Three charges, L = 1 with even parity, symmetric: a lower bound from the local energy, built term by term

Particles 1, 2 and 3 move with masses 1, 1 and 0.2 and charges −1, −1 and 2, and their centre of mass is at rest. The distances of 1 and 2 from 3 are a and b, and from each other u. Throughout, ∇² stands for Σ∇ᵢ²/mᵢ and ∇f·∇g for Σ∇ᵢf·∇ᵢg/mᵢ, summed over the moving particles. E is the lowest level with orbital angular momentum 1 and even parity whose spatial wave function is symmetric in 1 and 2. In units with ħ = 1, in which the Coulomb energy of unit charges at unit distance is 1,
  H = −∇²/2 + V, with V = −2/a − 2/b + 1/u.
A large variational calculation gives E ≈ −0.100813 (computed), and the continuum for this symmetry starts at −1/12 (the symmetry rules out s orbitals). The task is to prove a lower bound without a basis set.

Use Hylleraas's coordinates s = a + b, t = a − b and u. Let p = ab, and let c = (a² + b² − u²)/(2ab) be the cosine of the angle at 3. So V = 1/u − 2s/p, and the configurations are |t| ≤ u ≤ s. The Cartesian coordinates x₁, y₁, x₂, y₂ are measured from 3. The lowest state with angular momentum 0 about the z axis is unique and has no nodes beyond those that its symmetry forces, so it is χ times a function of s, t and u that is even in t, where χ = (x₁y₂ − y₁x₂)st. As ∇²χ = 0, ∇²(χf) = χΔf, where Δf = ∇²f + 2∇χ·∇f/χ. Then
  |∇s|² = 12 + 10c, |∇t|² = 12 − 10c, |∇u|² = 2, ∇s·∇t = 0, ∇s·∇u = s(1 − c)/u, ∇t·∇u = t(1 + c)/u, Δs = 24/s + 24s/p + 20c/s, Δt = 24/t − 24t/p − 20c/t, Δu = 12/u.

The local energy of φ = χ exp(−S) is
  W = Hφ/φ = V + ΔS/2 − |∇S|²/2.
For any state ψ of this form, integration by parts gives ⟨ψ|H − W|ψ⟩ = ∫|∇ψ − ψ∇φ/φ|²/2 ≥ 0, so E ≥ inf W (Barta's inequality). Here S must be finite inside the region. It may have cusps, but no kink across a surface, which would add a delta function to W. W is concave in the coefficients of S, so optimizing them is a convex problem with one constraint for each configuration, and only a few constraints are active. Adding a multiple of f to S changes W at the rate Δf/2 − ∇S·∇f. It can raise the best bound by at most its coefficient times the sum of these rates, weighted by the active constraints' Lagrange multipliers. Limits are for ε → 0⁺. Where W diverges, the constraint is that its leading coefficient is not negative, and the rates are those of that coefficient. The rates use the printed coefficients. Multipliers and optimized values are only computed. The multipliers add up to 1, apart from those where W diverges, and negligible ones are left out. “Proved” means that W ≥ the bound, with its denominators cleared, was verified rigorously for all configurations by Bernstein subdivision. Proved bounds are rounded down, and the gaps and their percentages come from the bounds and E as printed.

Start with S = αs + βu, for which
  W = 12α/s + (6β + 1)/u − 6α² − β² − αβs(1 − c)/u + 2(6α − 1)s/p + 10αc/s − 5α²c.
With β = 0 and α = 0.167, E ≥ −0.31 is proved, which leaves a gap of 0.21 to the computed E.
At the optimum, the active constraints are:
  (1) s = 2/ε, t = 1/ε, u = 1/ε (both far away, in line on the same side of 3): W → −11α² − β², multiplier 1
  (2) s = 50 + ε, t = 50, u = 50 (particle 2 at 3, in line on the same side of 3): εW → 24α − 4, multiplier 0.15

Each new term comes from a scan of simple ones, with constants sized from the variational wave function. Every candidate in turn is added, with all the coefficients roughly optimized, and one is picked by how much of the gap it closes, with a penalty for a long Δf. The other candidates shown are sampled afterwards, favouring those that gain, but leaving out any that beat it or nearly tie. Pairs of the candidates shown are tried too, though some may be skipped. A pair is kept only if it looks clearly better than those tried that include the term picked and have no tiny coefficient. The search also tries dropping a term that it added earlier, or changing any constant in it. These tries are reported only when they are adopted.

Round 1. About 100 candidates are tried for a term γf, including these:
  f = t²/s, Δf = 72/s − 72t²/(sp) − 60c/s.
  f = t²/(s + u), Δf = 4(3s³u − 5s²t² − 99st²u + 30su³ + t⁴ + 10t²u²)/(su(s + u)(s² − t²)).
  f = u²/(10000 + s²), Δf = 28/(10000 + s²) + 8s²(c − 1)/(10000 + s²)² − 12u²(6 + 5c)/(10000 + s²)² − 48s²u²/(p(10000 + s²)²) + 16s²u²(6 + 5c)/(10000 + s²)³.
  f = ln(30 + a) + ln(30 + b), Δf = 24/(a(30 + a)) + 2(6 + 5c)/(s(30 + a)) + 2(6 − 5c)/(t(30 + a)) − 6/(30 + a)² + 24/(b(30 + b)) + 2(6 + 5c)/(s(30 + b)) + 2(5c − 6)/(t(30 + b)) − 6/(30 + b)².
  f = st²/(5000 + s² + t²).
With all the coefficients optimized again:
  f | rates at (1), (2) | weighted sum | best γ | bound
  t²/s | 0.92, −72 | −9.9 | −0.0094 | −0.250
  t²/(s + u) | 0.41, −30 | −4.1 | −0.022 | −0.243
  u²/(10000 + s²) | 0, −0.038 | −0.0057 | no gain (meaning under about 1% of what is left to gain)
  ln(30 + a) + ln(30 + b) | 0, 0.8 | 0.12 | 6.6 | −0.122
  st²/(5000 + s² + t²) | 0.44, −6 | −0.46 | no gain
Keep ln(30 + a) + ln(30 + b), so that S = αs + βu + γ(ln(30 + a) + ln(30 + b)).
With γ = 6.6, β = 0.06 and α = −0.01, E ≥ −0.123 is proved, which leaves a gap of 0.022.
At the optimum, the active constraints are:
  (1) s = 61.2, t = 44.7, u = 44.7 (in line on the same side of 3): multiplier 0.71
  (2) s = 1/ε + 16.4, t = 1/ε, u = 1/ε + 16.4 (particle 1 far away, in line on opposite sides of 3): multiplier 0.29
Constraint (2) lies on s = 1/ε + ℓ, t = 1/ε, u = 1/ε + ℓ for some ℓ, where
  W → 4(6α − 1)/ℓ + 24γ/(ℓ(30 + 0.5ℓ)) − (11γ² + 12γ)/(4(30 + 0.5ℓ)²) − (α + β + 0.5γ/(30 + 0.5ℓ))².

Round 2. About 90 candidates are tried for a term δf, including these:
  f = st²/(5000 + s² + t²).
  f = ln(100 + u), Δf = 12/(u(100 + u)) − 2/(100 + u)².
  f = t²/(10000 + s²), Δf = 12(6 − 5c)/(10000 + s²) − 48t²/(p(10000 + s²)) − 12t²(6 + 5c)/(10000 + s²)² − 48s²t²/(p(10000 + s²)²) + 16s²t²(6 + 5c)/(10000 + s²)³.
One more from the sample is left out, because its weighted sum of rates is unreliable.
With all the coefficients optimized again:
  f | rates at (1), (2) | weighted sum | best δ | bound
  st²/(5000 + s² + t²) | −0.57, 0.22 | −0.34 | −0.071 | −0.1065
  ln(100 + u) | 0.00069, 0 | 0.00049 | 16 | −0.1179
  t²/(10000 + s²) | −0.0070, 0 | −0.0050 | −3.3 | −0.1115
Keep st²/(5000 + s² + t²), so that S = αs + βu + γ(ln(30 + a) + ln(30 + b)) + δst²/(5000 + s² + t²).
With δ = −0.07, γ = 3.5, β = 0.05 and α = 0.05, E ≥ −0.1066 is proved, which leaves a gap of 0.0058.
At the optimum, the active constraints are:
  (1) s = 50.5, t = 26.5, u = 36.8 (73° apart as seen from 3): multiplier 1
  (2) s = ε + ε², t = ε, u = ε (both at 3, in line on the same side of 3): ε²W → 24α + 4γ/5 − 4, multiplier 0.0062

Round 3. About 90 candidates are tried for a term ηf, including these:
  f = 1/(30 + s + u), Δf = −4(6 + 5c)/(s(30 + s + u)²) − 12/(u(30 + s + u)²) − 24s/(p(30 + s + u)²) + 4(7 + 5c)/(30 + s + u)³ + 4s(1 − c)/(u(30 + s + u)³).
  f = u²/(20 + s), Δf = 28/(20 + s) + 4s(c − 1)/(20 + s)² − 4u²(6 + 5c)/(s(20 + s)²) − 24su²/(p(20 + s)²) + 4u²(6 + 5c)/(20 + s)³.
  f = t²/(200 + s)², Δf = 12(6 − 5c)/(200 + s)² − 48t²/(p(200 + s)²) − 8t²(6 + 5c)/(s(200 + s)³) − 48st²/(p(200 + s)³) + 12t²(6 + 5c)/(200 + s)⁴.
  f = u³/(50 + s)³, Δf = 48u/(50 + s)³ + 18su(c − 1)/(50 + s)⁴ − 12u³(6 + 5c)/(s(50 + s)⁴) − 72su³/(p(50 + s)⁴) + 24u³(6 + 5c)/(50 + s)⁵.
  f = u²/(50 + s)³, Δf = 28/(50 + s)³ + 12s(c − 1)/(50 + s)⁴ − 12u²(6 + 5c)/(s(50 + s)⁴) − 72su²/(p(50 + s)⁴) + 24u²(6 + 5c)/(50 + s)⁵.
One more from the sample is left out, because its weighted sum of rates is unreliable.
With all the coefficients optimized again:
  f | rates at (1), (2) | weighted sum | best η | bound
  1/(30 + s + u) | 0.000024, −0.027 | −0.00014 | −51 | −0.1053
  u²/(20 + s) | 0.10, 0 | 0.1 | 0.021 | −0.1043
  t²/(200 + s)² | 0.00012, 0 | 0.00012 | 7.7 | −0.1058
  u³/(50 + s)³ | 0.00071, 0 | 0.00071 | 2.3 | −0.1048
  u²/(50 + s)³ | 0.000017, 0 | 0.000017 | 110 | −0.1048
Keep u²/(20 + s), so that S = αs + βu + γ(ln(30 + a) + ln(30 + b)) + δst²/(5000 + s² + t²) + ηu²/(20 + s).
With η = 0.021, δ = −0.074, γ = 3.2, β = 0.02 and α = 0.0612, E ≥ −0.1044 is proved, which leaves a gap of 0.0036.
At the optimum, the active constraints are:
  (1) s = 53, t = 27, u = 36 (63° apart as seen from 3): multiplier 0.87
  (2) s = 48, t = 31, u = 48 (in line on opposite sides of 3): multiplier 0.11
  (3) s = 1/ε + 15, t = 1/ε, u = 1/ε + 15 (particle 1 far away, in line on opposite sides of 3): multiplier 0.02
  (4) s = 12 + ε, t = 12, u = 12 (particle 2 at 3, in line on the same side of 3): εW → 24α + 4γ/5 − 432δ/661 − 27η/8 − 4, multiplier 0.0061

Round 4. About 90 candidates are tried for a term ζf, including these:
  f = t²/s.
  f = u/(20 + s)², Δf = 12/(u(20 + s)²) + 4s(c − 1)/(u(20 + s)³) − 8u(6 + 5c)/(s(20 + s)³) − 48su/(p(20 + s)³) + 12u(6 + 5c)/(20 + s)⁴.
  f = t²u/(200 + s)², Δf = 4t²(4 + c)/(u(200 + s)²) + 12u(6 − 5c)/(200 + s)² − 48t²u/(p(200 + s)²) + 4st²(c − 1)/(u(200 + s)³) − 8t²u(6 + 5c)/(s(200 + s)³) − 48st²u/(p(200 + s)³) + 12t²u(6 + 5c)/(200 + s)⁴.
  f = ln(5 + s − u), Δf = 4(6 + 5c)/(s(5 + s − u)) − 12/(u(5 + s − u)) + 24s/(p(5 + s − u)) − 2(7 + 5c)/(5 + s − u)² + 2s(1 − c)/(u(5 + s − u)²).
  f = ln(5000 + u²), Δf = 28/(5000 + u²) − 8u²/(5000 + u²)².
  f = t²/(20 + s)³, Δf = 12(6 − 5c)/(20 + s)³ − 48t²/(p(20 + s)³) − 12t²(6 + 5c)/(s(20 + s)⁴) − 72st²/(p(20 + s)⁴) + 24t²(6 + 5c)/(20 + s)⁵.
  f = t²u/s², Δf = 4t²(3 + 2c)/(s²u) + 12u(6 − 5c)/s² + 4t²u(6 + 5c)/s⁴ − 96t²u/(s²p).
With all the coefficients optimized again:
  f | rates at (1), (2), (3), (4) | weighted sum | best ζ | bound
  t²/s | 0.20, 0.56, −1.0, −72 | −0.22 | −0.0026 | −0.1041
  u/(20 + s)² | 0.00014, −0.00048, 0, −0.018 | −0.000041 | −1.3 | −0.1043
  t²u/(200 + s)² | 0.0035, 0.031, −2.6, −0.16 | −0.047 | no gain
  ln(5 + s − u) | −0.037, 0.33, 0.32, 4.8 | 0.040 | 0.034 | −0.1036
  ln(5000 + u²) | 0.00058, −0.0025, 0, 0 | 0.00023 | 5.6 | −0.1039
  t²/(20 + s)³ | 0.000068, −0.000012, 0, −0.027 | −0.00011 | −0.89 | −0.1043
  t²u/s² | 0.34, −0.12, −2.6, −96 | −0.36 | −0.0021 | −0.1040
Keep ln(5 + s − u), so that S = αs + βu + γ(ln(30 + a) + ln(30 + b)) + δst²/(5000 + s² + t²) + ηu²/(20 + s) + ζ ln(5 + s − u).
With ζ = 0.034, η = 0.028, δ = −0.08, γ = 2.8, β = 0.01 and α = 0.0685, E ≥ −0.1038 is proved, which leaves a gap of 0.0030.
At the optimum, the active constraints are:
  (1) s = 52.8, t = 22, u = 35.4 (71° apart as seen from 3): multiplier 0.774
  (2) s = 42.3, t = 30, u = 35.4 (78° apart as seen from 3): multiplier 0.17
  (3) s = 1/ε + 13.3, t = 1/ε, u = 1/ε + 10.4 (particle 1 far away, 124° apart as seen from 3): multiplier 0.05
  (4) s = 35, t = 30, u = 30 (in line on the same side of 3): multiplier 0.006
  (5) s = 15 + ε, t = 15, u = 15 (particle 2 at 3, in line on the same side of 3): εW → 24α + 0.8γ − 108δ/109 + 4.8ζ − 216η/49 − 4, multiplier 0.0028

Round 5. About 80 candidates are tried for a term κf, including these:
  f = su²/(5000 + s² + t²).
  f = 1/(300 + s + u), Δf = −4(6 + 5c)/(s(300 + s + u)²) − 12/(u(300 + s + u)²) − 24s/(p(300 + s + u)²) + 4(7 + 5c)/(300 + s + u)³ + 4s(1 − c)/(u(300 + s + u)³).
  f = s²/(50 + s), Δf = 12(6 + 5c)/(50 + s) + 48s²/(p(50 + s)) − 12s(6 + 5c)/(50 + s)² − 24s³/(p(50 + s)²) + 4s²(6 + 5c)/(50 + s)³.
  f = ln(5000 + u²).
  f = s²/(200 + s), Δf = 12(6 + 5c)/(200 + s) + 48s²/(p(200 + s)) − 12s(6 + 5c)/(200 + s)² − 24s³/(p(200 + s)²) + 4s²(6 + 5c)/(200 + s)³.
  f = st²/(2000 + s² + t²).
  f = u²/(50 + u), Δf = 28/(50 + u) − 20u/(50 + u)² + 4u²/(50 + u)³.
With all the coefficients optimized again:
  f | rates at (1), (2), (3), (4), (5) | weighted sum | best κ | bound
  su²/(5000 + s² + t²) | −0.039, 0.12, 0.0069, 0.45, 0.99 | −0.0040 | no gain
  1/(300 + s + u) | 0.0000028, −0.0000063, 0, −0.000024, −0.00022 | 0.00000034 | 1100 | −0.10336
  s²/(50 + s) | −0.26, 0.70, 1.2, 2.1, 9.8 | 0.018 | 0.0062 | −0.10356
  ln(5000 + u²) | 0.00032, 0.00044, 0, 0.0024, 0 | 0.00034 | 3.4 | −0.10316
  s²/(200 + s) | −0.11, 0.34, 1.2, 0.92, 3.2 | 0.047 | 0.0086 | −0.10346
  st²/(2000 + s² + t²) | 0.11, −0.38, −0.23, −1.5, −2.2 | −0.0061 | no gain
  u²/(50 + u) | 0.015, 0.023, −0.22, 0.14, 0 | 0.0054 | 0.037 | −0.10356
Keep ln(5000 + u²), so that S = αs + βu + γ(ln(30 + a) + ln(30 + b)) + δst²/(5000 + s² + t²) + ηu²/(20 + s) + ζ ln(5 + s − u) + κ ln(5000 + u²).
With κ = 3, ζ = 0.033, η = 0.03, δ = −0.08, γ = 2.73, β = −0.0228 and α = 0.0713, E ≥ −0.1033 is proved, which leaves a gap of 0.0025.
At the optimum, the active constraints are:
  (1) s = 56, t = 19, u = 37 (74° apart as seen from 3): multiplier 0.43
  (2) s = 54.8, t = 32.4, u = 50.3 (121° apart as seen from 3): multiplier 0.29
  (3) s = 47, t = 30, u = 30 (in line on the same side of 3): multiplier 0.25
  (4) s = 34.1, t = 28.6, u = 28.6 (in line on the same side of 3): multiplier 0.03
  (5) s = 15 + ε, t = 15, u = 15 (particle 2 at 3, in line on the same side of 3): εW → 24α + 0.8γ − 108δ/109 + 4.8ζ − 216η/49 − 4, multiplier 0.0015

Round 6. About 70 candidates are tried for a term νf, including these:
  f = t²u/(200 + s)³, Δf = 4t²(4 + c)/(u(200 + s)³) + 12u(6 − 5c)/(200 + s)³ − 48t²u/(p(200 + s)³) + 6st²(c − 1)/(u(200 + s)⁴) − 12t²u(6 + 5c)/(s(200 + s)⁴) − 72st²u/(p(200 + s)⁴) + 24t²u(6 + 5c)/(200 + s)⁵.
  f = t²/(s + u).
  f = u/(50 + s)², Δf = 12/(u(50 + s)²) + 4s(c − 1)/(u(50 + s)³) − 8u(6 + 5c)/(s(50 + s)³) − 48su/(p(50 + s)³) + 12u(6 + 5c)/(50 + s)⁴.
  f = ln(1000 + s²), Δf = 12(6 + 5c)/(1000 + s²) + 48s²/(p(1000 + s²)) − 8s²(6 + 5c)/(1000 + s²)².
With all the coefficients optimized again:
  f | rates at (1), (2), (3), (4), (5) | weighted sum | best ν | bound
  t²u/(200 + s)³ | 0.000059, 0.00011, −0.000084, −0.00053, −0.0012 | 0.000019 | 2.4 | −0.10313
  t²/(s + u) | 0.28, 0.40, −0.71, −4.1, −30 | −0.11 | −0.0062 | −0.10260
  u/(50 + s)² | 0.000039, −0.000064, 0.000072, −0.00019, −0.0026 | 0.0000066 | 64 | −0.10297
  ln(1000 + s²) | −0.0148, 0.0164, −0.0145, 0.0834, 0.588 | −0.0018 | −0.22 | −0.10288
Keep t²/(s + u), so that S = αs + βu + γ(ln(30 + a) + ln(30 + b)) + δst²/(5000 + s² + t²) + ηu²/(20 + s) + ζ ln(5 + s − u) + κ ln(5000 + u²) + νt²/(s + u).
With ν = −0.006, κ = 5, ζ = 0.04, η = 0.026, δ = −0.077, γ = 2.28, β = −0.047 and α = 0.0772, E ≥ −0.10267 is proved, which leaves a gap of 0.0019.

In all, S = 0.0772s − 0.047u + 2.28(ln(30 + a) + ln(30 + b)) − 0.077st²/(5000 + s² + t²) + 0.026u²/(20 + s) + 0.04 ln(5 + s − u) + 5 ln(5000 + u²) − 0.006t²/(s + u)
gives E ≥ −0.10267. The gap is 0.89% of the first one, and 11% of the binding energy. Optimized, all the terms give −0.10260, and leaving out one that was added earlier would give:
  without ln(30 + a) + ln(30 + b): −0.1150
  without st²/(5000 + s² + t²): −0.1085
  without u²/(20 + s): −0.1051
  without ln(5 + s − u): −0.1033
  without ln(5000 + u²): −0.1035